Spectral gap of a quantum graph with 14 vertices and 20 wires

The wires are AB, AC, AE, BD, BE, CI, CK, DF, DG, EH, EL, FH, FM, GH, GI, GJ, IK, IL, JL, JN of length 1. The Hamiltonian is −d²/dx², with ψ continuous and outgoing slopes that add up to zero at each vertex, so λ₁ = 0. Bound the gap λ₂. Then enclose the next levels.

Bounds are rounded outwards (lower ones down, upper ones up). Percentages and ratios come from the printed bounds.

Cutting FM or JN disconnects the graph, so rearrangement compares it only with an interval of the same length 20 (Nicaise): λ₂ ≥ π²/400 ≥ 0.0246.

From above, take ψ linear on each wire, with A = −2, B = 2, C = −6, D = 5, E = 0, F = 9, G = 1, H = 4, I = −5, J = −2, K = −7, L = −3, M = 12, N = −3.

wire | ℓ | ∫ψ′² | ∫ψ | ∫ψ²
AB | 1 | 16 | 0 | 4/3
AC | 1 | 16 | −4 | 52/3
AE | 1 | 4 | −1 | 4/3
BD | 1 | 9 | 7/2 | 13
BE | 1 | 4 | 1 | 4/3
CI | 1 | 1 | −11/2 | 91/3
CK | 1 | 1 | −13/2 | 127/3
DF | 1 | 16 | 7 | 151/3
DG | 1 | 16 | 3 | 31/3
EH | 1 | 16 | 2 | 16/3
EL | 1 | 9 | −3/2 | 3
FH | 1 | 25 | 13/2 | 133/3
FM | 1 | 9 | 21/2 | 111
GH | 1 | 9 | 5/2 | 7
GI | 1 | 36 | −2 | 7
GJ | 1 | 9 | −1/2 | 1
IK | 1 | 4 | −6 | 109/3
IL | 1 | 4 | −4 | 49/3
JL | 1 | 1 | −5/2 | 19/3
JN | 1 | 1 | −5/2 | 19/3
all | 20 | 206 | 0 | 1235/3

Its mean is zero, so λ₂ ≤ 206/(1235/3) = 618/1235 ≤ 0.5005.

On all such functions, ∫ψ′² − 0.48∫ψ² has the diagonal (2.52, 2.52, 2.52, 2.52, 3.36, 2.52, 3.36, 2.52, 3.36, 2.52, 1.68, 2.52, 0.84, 0.84) and the off-diagonals −1.08 for ℓ = 1. Of its pivots 2.52, 2.06, 1.95, 1.92, 0.973, 1.64, 2.02, −3.49, 3.58, 2.44, 0.878, 2.80, 0.060, 0.207, one is negative, so these functions' gap exceeds 0.48. The rest of a general ψ vanishes at the vertices, adds its energy without a cross term, and costs at least π². By Cauchy–Schwarz, 1/λ₂ ≤ 1/0.48 + 1/π², so λ₂ ≥ 0.4577. Dividing the wires into equal elements, the same two arguments give:

length | nodes | lower | upper | width/upper | time
1 | 14 | 0.471 | 0.495 | 4.8% | 2 ms
1/2 | 34 | 0.4745 | 0.4804 | 1.2% | 3 ms
1/4 | 74 | 0.4753 | 0.4769 | 0.34% | 7 ms
1/8 | 154 | 0.47557 | 0.47594 | 0.078% | 20 ms

On a wire of length ℓ, a solution of energy k² is fixed by its end values, which allows an exact count. The number of levels below k² is Σ⌊kℓ/π⌋ plus the number of negative Gaussian pivots of the vertex matrix with diagonal Σ cot kℓ and off-diagonals −1/sin kℓ.

Here every kℓ is below π, so only the pivots count.

k | pivots, A to N | count
0.68966 | 3.64, 2.96, 2.80, 2.76, 1.29, 2.28, 2.69, −7.02, 5.02, 3.48, 1.17, 3.95, 0.024, 0.00043 | 1
0.68967 | 3.64, 2.96, 2.80, 2.76, 1.29, 2.28, 2.69, −7.02, 5.02, 3.48, 1.17, 3.95, 0.024, −0.00063 | 2

The count alone gives 0.475630 ≤ λ₂ ≤ 0.475645, and its lower bound is 19 times the first one.

The same count encloses the next levels, here beside Friedlander's lower bound (nπ/40)² and the levels ((n − 1)π/20)² of an interval, which are no bound in general.

n | Friedlander | interval | lower | upper
3 | 0.0555 | 0.0987 | 0.6447 | 0.6449
4 | 0.0986 | 0.222 | 0.9240 | 0.9241
5 | 0.154 | 0.395 | 1.631 | 1.633
6 | 0.222 | 0.617 | 1.703 | 1.704
7 | 0.302 | 0.888 | 2.180 | 2.181
8 | 0.394 | 1.21 | 3.034 | 3.035
9 | 0.499 | 1.58 | 3.587 | 3.588
10 | 0.616 | 2.00 | 4.061 | 4.063
11 | 0.746 | 2.47 | 4.502 | 4.503
12 | 0.888 | 2.99 | 4.858 | 4.859